Low levels of a sum of two powers in two dimensions, bounded by tangent power laws

In the continuum in two dimensions, H = −∇² + V(r) (ħ = 1, mass ½), with V(r) = r^(2/3) − 1/r^(2/3). A level (n,ℓ) has n radial nodes and angular momentum ℓ. Bound (0,0), (0,1), (0,2), (1,1), (0,3), (2,0), (1,2), (2,1) and (3,0), with errors relative to each level's kinetic energy.

Bounds are rounded outwards (lower ones down, upper ones up). Errors and gaps come from the printed numbers.

Here V′ = 2(1 + r^(4/3))/(3r^(5/3)) is positive, and V″ = −2(5 + r^(4/3))/(9r^(8/3)). If V is a convex function of h(r), each tangent c + a h lies below V and bounds every level from below, by min–max. Concavity gives upper bounds. Any contact radius t is valid. The tables round the best t, and give the tangent's a and c, the level in the potential a h, and the bound that results. Errors are measured from the middle of the node count's intervals, in the last table.

For h = −1/r, rV″ + 2V′ = 2(1 + 5r^(4/3))/(9r^(5/3)) is positive, so V is convex in h. Then a = 2t^(1/3)/3 + 2t^(5/3)/3 and c = (5t^(2/3) − 1/t^(2/3))/3. The Coulomb levels give E ≥ c − 0.25a²/N², with N = n + ℓ + 0.5. This is best where t³V′ = 2t^(4/3)/3 + 2t^(8/3)/3 equals 2N².
level | N | t | a | c | level of a h | lower | error
(0,0) | 0.5 | 0.59 | 0.83584 | 0.69857 | −0.69863 | −0.001 | 59%
(0,1) | 1.5 | 1.77 | 2.5330527 | 2.2109280 | −0.7129284 | 1.497 | 30%
(0,2) | 2.5 | 2.8 | 4.6479 | 3.1432 | −0.8641 | 2.279 | 21%
(1,1) | 2.5 | 2.8 | 4.6479 | 3.1432 | −0.8641 | 2.279 | 56%
(0,3) | 3.5 | 3.6 | 6.65916 | 3.77296 | −0.90499 | 2.867 | 16%
(2,0) | 2.5 | 2.8 | 4.648 | 3.143 | −0.864 | 2.27 | 84%
(1,2) | 3.5 | 3.6 | 6.659 | 3.773 | −0.905 | 2.86 | 44%
(2,1) | 3.5 | 3.6 | 6.659 | 3.773 | −0.905 | 2.86 | 68%
(3,0) | 3.5 | 3.6 | 6.659 | 3.773 | −0.905 | 2.86 | 87%

For h = r², rV″ − V′ = −8(2 + r^(4/3))/(9r^(5/3)) is negative, so V is concave in h. Then a = (1 + t^(4/3))/(3t^(8/3)) and c = 2(t^(2/3) − 2/t^(2/3))/3. The oscillator gives E ≤ c + M√a, with M = 4n + 2ℓ + 2. This is best where t³V′ = 2t^(4/3)/3 + 2t^(8/3)/3 equals 0.5M².
level | M | t | a | c | level of a h | upper | error
(0,0) | 2 | 1.22 | 0.45185 | −0.4066 | 1.3444 | 0.938 | 65%
(0,1) | 4 | 2.3 | 0.14596 | 0.3964 | 1.5282 | 1.925 | 25%
(0,2) | 6 | 3.2 | 0.0856783 | 0.8337 | 1.7563 | 2.590 | 15%
(1,1) | 8 | 4 | 0.060764 | 1.1508 | 1.9720 | 3.123 | 33%
(0,3) | 8 | 4 | 0.060764 | 1.1508 | 1.9720 | 3.123 | 11%
(2,0) | 10 | 4.8 | 0.04625 | 1.428 | 2.151 | 3.58 | 42%
(1,2) | 10 | 4.8 | 0.04625 | 1.428 | 2.151 | 3.58 | 25%
(2,1) | 12 | 5.6 | 0.03689 | 1.680 | 2.305 | 3.99 | 34%
(3,0) | 14 | 6.3 | 0.03111 | 1.883 | 2.469 | 4.36 | 39%

For h = r, V″ = −2(5 + r^(4/3))/(9r^(8/3)) is negative, so V is concave in h. Then a = 2(1 + t^(4/3))/(3t^(5/3)) and c = (t^(2/3) − 5/t^(2/3))/3. By scaling, E ≤ c + ε a^(2/3), where ε is a node-count bound for −∇² + r.
level | ε | t | a | c | level of a h | upper | error
(0,0) | 1.7373 | 1.08 | 1.2362 | −1.2324 | 2.0011 | 0.769 | 43%
(0,1) | 2.8721 | 2.2 | 0.69173 | −0.4215 | 2.2464 | 1.825 | 12%
(0,2) | 3.8176 | 3.1 | 0.55837 | −0.0752 | 2.5886 | 2.514 | 6.5%
(1,1) | 4.4931 | 3.8 | 0.49926 | 0.1273 | 2.8277 | 2.955 | 15%
(0,3) | 4.6582 | 3.9 | 0.49253 | 0.1532 | 2.9052 | 3.059 | 4.2%
(2,0) | 5.1698 | 4.5 | 0.45816 | 0.297 | 3.072 | 3.37 | 22%
(1,2) | 5.263 | 4.6 | 0.45325 | 0.319 | 3.105 | 3.43 | 11%
(2,1) | 5.8672 | 5.2 | 0.4275 | 0.445 | 3.330 | 3.78 | 15%
(3,0) | 6.4741 | 5.8 | 0.4067 | 0.560 | 3.554 | 4.12 | 19%

A validated node count gives the true levels. They are shown with the gap between the best bounds above, the uncertified kinetic energy and mean radius, and the local power 1 + rV″/V′ there:
level | E between | envelope gap | ⟨T⟩ | ⟨r⟩ | power
(0,0) | 0.4456 and 0.4457 | 102% | 0.757 | 1.03 | 0.01
(0,1) | 1.7302 and 1.7303 | 43% | 0.767 | 2.15 | 0.31
(0,2) | 2.4577 and 2.4578 | 27% | 0.866 | 3.09 | 0.42
(1,1) | 2.8100 and 2.8101 | 71% | 0.952 | 3.76 | 0.47
(0,3) | 3.0180 and 3.0181 | 20% | 0.965 | 3.94 | 0.48
(2,0) | 3.144 and 3.145 | 106% | 1.04 | 4.40 | 0.50
(1,2) | 3.316 and 3.317 | 55% | 1.04 | 4.57 | 0.51
(2,1) | 3.610 and 3.611 | 83% | 1.11 | 5.18 | 0.53
(3,0) | 3.891 and 3.892 | 106% | 1.19 | 5.78 | 0.55

Of the eight steps between these levels in order of energy, the envelopes prove (0,0) < (0,1) and (0,1) < (0,2).